Be₂⁷⁺ at a bond length of 4, lowest δg state: finding a lower bound with a short, complete proof

An electron moves around two fixed nuclei on the z axis: A, of charge 4, at z = −2, and B, of charge 4, at z = 2. Its distances are a from A and b from B. E is the lowest level with angular momentum 2 about the z axis. In atomic units, without the constant Coulomb energy between A and B,
  H = −∇²/2 + V, with V = −4/a − 4/b.
A large variational calculation gives a computed E, which guides the searches but is not used in the proofs. The task is to prove a lower bound without a basis set, and to find an upper bound.

The configurations are |a − b| ≤ 4 ≤ a + b. Let c = (a² + b² − 16)/(2ab), the cosine of the angle between the directions to A and B. The lowest state is unique and has no nodes beyond those that its symmetry forces, so it is χ times a function of a and b that is symmetric in a and b, where χ = (x + iy)². As ∇²χ = 0, ∇²(χf) = χΔf, where Δf = ∇²f + 2∇χ·∇f/χ. Then
  |∇a|² = 1, |∇b|² = 1, ∇a·∇b = c, Δa = 6/a, Δb = 6/b.

The local energy of φ = χ exp(−S) is
  W = Hφ/φ = V + ΔS/2 − |∇S|²/2.
For any state ψ of this form, integration by parts gives ⟨ψ|H − W|ψ⟩ = ∫|∇ψ − ψ∇φ/φ|²/2 ≥ 0, so E ≥ inf W (Barta's inequality). Here S must be finite inside the region. It may have cusps, but no kink across a surface, which would add a delta function to W. To be checked by hand, the proof must be short, so allow at most 20 terms in the numerator of W minus a constant, as one fraction in a and b. Limits are for ε → 0⁺. Proved bounds are rounded outwards, the window comes from the printed bounds, and its percentage is rounded up.

A beam search adds simple terms to S one at a time, within that limit, with constants sized from the variational calculation. At each step it keeps up to three forms of S, judged by their gap to the computed E and the length of the numerator, and in all it tries about 6. The steps below retrace the winning form, and show in hindsight that all but the last fall short of the final bound. Each new term is compared with others that are picked afterwards, from those that do clearly worse, or from the best few of those that are too long for the search.

Start with S = α(a + b), for which
  W = (3α − 4)/a + (3α − 4)/b − α² − α²c.
A search over simple configurations finds one that bounds inf W from above.
  At a = 5, b = 1 (on the axis, on the side of B), W is W₁ = −2α² + 18α/5 − 24/5.
So inf W ≤ W₁ = −159/50 − (10α − 9)²/50. Whatever the coefficients, that is at most −3.1.

Some candidates for a term βf, with all the coefficients optimized (computed):
  f | terms in the numerator | best β | inf W
  a² + b² | 12 | no gain (meaning under about 1% of what is left to gain)
  ab/(a + b) | 20 | 2.0 | −2.10
  ab/(3 + a + b) | 28 | 2.5 | −2.07
  ln(5 + ab) | 20 | 5.2 | −2.14
  ln(a + b) | 15 | no gain
  ln(5 + (a − b)²) | 28 | −1.1 | −2.16
The winning form has f = ab/(a + b), for which Δf = −2(16ab − 3a⁴ − 3a³b − 3ab³ − 3b⁴)/(ab(a + b)³), so that S = α(a + b) + βab/(a + b).
The optimum has α ≈ 0.299 and β ≈ 2.01. To leave room to round the coefficients, aim for E ≥ −2.12.

Round the coefficients to fractions one at a time, optimizing the rest again. Repeat with larger denominators, and keep the shortest proof found. With S = 3(a + b)/10 + 2ab/(a + b),
  ∂S/∂a = 3/10 + 2b/(a + b) − 2ab/(a + b)² = (3a² + 6ab + 23b²)/(10(a + b)²)
  ∂S/∂b = 3/10 + 2a/(a + b) − 2ab/(a + b)² = (23a² + 6ab + 3b²)/(10(a + b)²)
  ΔS = −(320ab − 69a⁴ − 96a³b − 54a²b² − 96ab³ − 69b⁴)/(5ab(a + b)³)
Multiply W + 2.12 by D = 200ab(a + b)⁴, which is positive, one part at a time:
  D(V + 2.12) = −800a⁵ − 4000a⁴b − 8000a³b² − 8000a²b³ − 4000ab⁴ − 800b⁵ + 424a⁵b + 1696a⁴b² + 2544a³b³ + 1696a²b⁴ + 424ab⁵
  DΔS/2 = −6400a²b − 6400ab² + 1380a⁵ + 3300a⁴b + 3000a³b² + 3000a²b³ + 3300ab⁴ + 1380b⁵
  D|∇S|²/2 = ab(3a² + 6ab + 23b²)² + (23a² + 6ab + 3b²)(3a² + 6ab + 23b²)(−16 + a² + b²) + ab(23a² + 6ab + 3b²)²
    = −1104a⁴ − 2496a³b − 9184a²b² − 2496ab³ − 1104b⁴ + 69a⁶ + 694a⁵b + 955a⁴b² + 660a³b³ + 955a²b⁴ + 694ab⁵ + 69b⁶
  N = D(W + 2.12) = −6400a²b − 6400ab² + 1104a⁴ + 2496a³b + 9184a²b² + 2496ab³ + 1104b⁴ + 580a⁵ − 700a⁴b − 5000a³b² − 5000a²b³ − 700ab⁴ + 580b⁵ − 69a⁶ − 270a⁵b + 741a⁴b² + 1884a³b³ + 741a²b⁴ − 270ab⁵ − 69b⁶
Using the symmetry, put a = 2 + 2v + w and b = 2 − 2v + w, with 0 ≤ v ≤ 1 and w ≥ 0. Then
  N = 4096 + 67584w + 180224v² + 142336w² − 172032v²w + 138752w³ + 409600v⁴ − 472064v²w² + 75264w⁴ + 307200v⁴w − 265728v²w³ + 22016w⁵ + 76800v⁴w² − 47616v²w⁴ + 2688w⁶
Rounding each coefficient down gives N ≥ 10Q, where
  Q = 409 + 6750w + 18000v² + 14200w² − 17300v²w + 13800w³ + 40900v⁴ − 47300v²w² + 7520w⁴ + 30700v⁴w − 26600v²w³ + 2200w⁵ + 7680v⁴w² − 4770v²w⁴ + 268w⁶
    Its terms come closest to cancelling near v² = 1, w = 1.8, so try simple squares, including some that are small there, and choose among them by linear programming:
    = 80w(25 + 2w)(w² − 3v²)² + 100(131 + 136w + 36w²)(w − 2v²)² + 10(1 − v²)(660w + 1150v² + 106w² + 20w³ + 381w⁴ + 4170v⁴w + 816v⁴w²) + 60v²w(1 − v²)²(695 + 136w) + 409 + 150w + 6500v² + 40w² + 110w⁴ + 200w⁵ + 108w⁶
In the final forms, every term is a product of squares and of factors that are nonnegative in the allowed ranges, so W ≥ −2.12 everywhere, and E ≥ −2.12.

For an upper bound, try ψ = χP exp(−S), with S = α(a + b) and P a polynomial. With the parameters optimized (computed), a constant polynomial gives −1.873.
For one more term in it, eight candidates are tried. The best, and a few of those that do clearly worse, would give:
  ab: −1.877
  (a − b)²: −1.907
  a² + b²: −1.890
  a + b: −1.873
  a³ + b³: −1.902
Keep (a − b)².

Take S = 6(a + b)/7 and P = 8 + (a − b)². By the variational principle E ≤ ⟨WP² + |∇P|²/2⟩/⟨P²⟩, where ⟨X⟩ is the mean of X with weight |χ|² exp(−2S). Here
  W = V + ΔS/2 − |∇S|²/2 = −10/(7a) − 10/(7b) − 36(1 + c)/49
  P² = 64 + 16a² − 32ab + 16b² + a⁴ − 4a³b + 6a²b² − 4ab³ + b⁴
  |∇P|²/2 = 4a² − 8ab + 4b² − 4a²c + 8abc − 4b²c
Put a = 2(λ + μ) and b = 2(λ − μ). The volume element times |χ|² is proportional to (1 − μ²)²(λ² − 1)²(λ² − μ²), with μ from −1 to 1 and λ from 1 to ∞. Every integrand is then a polynomial times exp(−kλ), and the integrals Aₙ of λⁿ exp(−kλ) obey Aₙ = A₀ + nAₙ₋₁/k.
With the exact means, ⟨P²⟩ ≈ 107.785 and ⟨WP² + |∇P|²/2⟩ ≈ −205.541, which proves E ≤ −1.906.

Together, −2.12 ≤ E ≤ −1.906, a window of 0.214. The continuum for this symmetry starts at 0, so the state is bound, and the window is at most 12% of its binding energy.